Local energies for the spin-1 XXZ model on a star with five arms

The bonds ⟨ij⟩ are 1–2, 1–3, 1–4, 1–5, 1–6. H = Σ J [SᵢˣSⱼˣ + SᵢʸSⱼʸ + Δ SᵢᶻSⱼᶻ], in the sector whose total Sᶻ is N below its maximum. Enclose the lowest eigenvalue E₀ for
  (a) N = 6; J = 2; Δ = 1
  (b) N = 6; J = 2; Δ = 3
  (c) N = 6; J = 2; Δ = 0

Bounds are rounded outwards (lower ones down, upper ones up). Percentages come from the rounded numbers as printed.

(a) Turn site 1 by π about z, which reverses the sign of the transverse terms (Marshall). Label each site by its number m of steps down from Sᶻ = 1, and write each coefficient as ψ times the root of the product of the binomial coefficients C(2, m). No off-diagonal element is positive, so by Perron–Frobenius some ground state is nonnegative and has every symmetry. Up to the site permutations (2 3 4 5 6) and (2 3), and flipping all spins, the amplitudes (with their weights) are ψ₁ on 222000 (20), ψ₂ on 221100 (240), ψ₃ on 211110 (160), ψ₄ on 122100 (120), ψ₅ on 121110 (320), ψ₆ on 111111 (64). The weight w counts the configurations that share an amplitude, times that product. H is symmetric for the squared norm Σ wψ², and ⟨H⟩ = Σ wψ(Hψ)/Σ wψ². On the amplitudes, H acts as
  (Hψ)₁ = −2ψ₁ − 12ψ₄
  (Hψ)₂ = −2ψ₂ − 4ψ₄ − 8ψ₅
  (Hψ)₃ = −2ψ₃ − 8ψ₅ − 4ψ₆
  (Hψ)₄ = −2ψ₁ − 8ψ₂
  (Hψ)₅ = −6ψ₂ − 4ψ₃
  (Hψ)₆ = −10ψ₃
The row sums are −14, −14, −14, −10, −10, −10, so E₀ ≥ −14 (Gershgorin).

For any positive ψ, the lowest level is a weighted average of the entry-by-entry ratios Hψ/ψ, as the overlap of ψ with that nonnegative ground state shows. So the least ratio is a lower bound (Barta), while ⟨H⟩ is an upper bound. ψ = (6, 6, 6, 5, 5, 5) gives Hψ = (−72, −72, −72, −60, −60, −60), and the ratios are all equal, so E₀ = −12.

(b) Now
  (Hψ)₁ = −6ψ₁ − 12ψ₄
  (Hψ)₂ = −6ψ₂ − 4ψ₄ − 8ψ₅
  (Hψ)₃ = −6ψ₃ − 8ψ₅ − 4ψ₆
  (Hψ)₄ = −2ψ₁ − 8ψ₂
  (Hψ)₅ = −6ψ₂ − 4ψ₃
  (Hψ)₆ = −10ψ₃
The row sums are −18, −18, −18, −10, −10, −10, so E₀ ≥ −18.

ψ = (3, 3, 3, 2, 2, 2) gives Hψ = (−42, −42, −42, −30, −30, −30), with ratios −14, −14, −14, −15, −15, −15. The least gives E₀ ≥ −15, and ⟨H⟩ = (−2520 − 30240 − 20160 − 7200 − 19200 − 3840)/(180 + 2160 + 1440 + 480 + 1280 + 256) = −330/23 ≤ −14.3478.

ψ = (10, 10, 10, 7, 7, 7) gives Hψ = (−144, −144, −144, −100, −100, −100), with ratios of about −14.4, −14.4, −14.4, −14.29, −14.29, −14.29. The least gives E₀ ≥ −72/5 = −14.4, and ⟨H⟩ = (−28800 − 345600 − 230400 − 84000 − 224000 − 44800)/(2000 + 24000 + 16000 + 5880 + 15680 + 3136) = −5700/397 ≤ −14.3576.

ψ = (56, 56, 56, 39, 39, 39) gives Hψ = (−804, −804, −804, −560, −560, −560), with ratios of about −14.36, −14.36, −14.36, −14.36, −14.36, −14.36. The least gives E₀ ≥ −560/39 ≥ −14.3590, and ⟨H⟩ = (−900480 − 10805760 − 7203840 − 2620800 − 6988800 − 1397760)/(62720 + 752640 + 501760 + 182520 + 486720 + 97344) ≤ −14.3578.

Hence −14.3590 ≤ E₀ ≤ −14.3578, a gap of 0.014% of the trial energy's depth below the best unsymmetrized configuration (at −6). Numerically (uncertified) E₀ ≈ −14.35782, so the lower bound has 98% of the slack.

(c) Now
  (Hψ)₁ = −12ψ₄
  (Hψ)₂ = −4ψ₄ − 8ψ₅
  (Hψ)₃ = −8ψ₅ − 4ψ₆
  (Hψ)₄ = −2ψ₁ − 8ψ₂
  (Hψ)₅ = −6ψ₂ − 4ψ₃
  (Hψ)₆ = −10ψ₃
The row sums are −12, −12, −12, −10, −10, −10, so E₀ ≥ −12.

ψ = (11, 11, 11, 10, 10, 10) gives Hψ = (−120, −120, −120, −110, −110, −110), with ratios of about −10.91, −10.91, −10.91, −11, −11, −11. The least gives E₀ ≥ −11, and ⟨H⟩ = (−26400 − 316800 − 211200 − 132000 − 352000 − 70400)/(2420 + 29040 + 19360 + 12000 + 32000 + 6400) = −2640/241 ≤ −10.9543.

ψ = (23, 23, 23, 21, 21, 21) gives Hψ = (−252, −252, −252, −230, −230, −230), with ratios of about −10.96, −10.96, −10.96, −10.95, −10.95, −10.95. The least gives E₀ ≥ −252/23 ≥ −10.9566, and ⟨H⟩ = (−115920 − 1391040 − 927360 − 579600 − 1545600 − 309120)/(10580 + 126960 + 84640 + 52920 + 141120 + 28224) ≤ −10.9544.

Hence −10.9566 ≤ E₀ ≤ −10.9544, a gap of 0.020% of the trial energy's depth below the best unsymmetrized configuration (at 0). Numerically E₀ ≈ −10.95445, so the lower bound has 98% of the slack.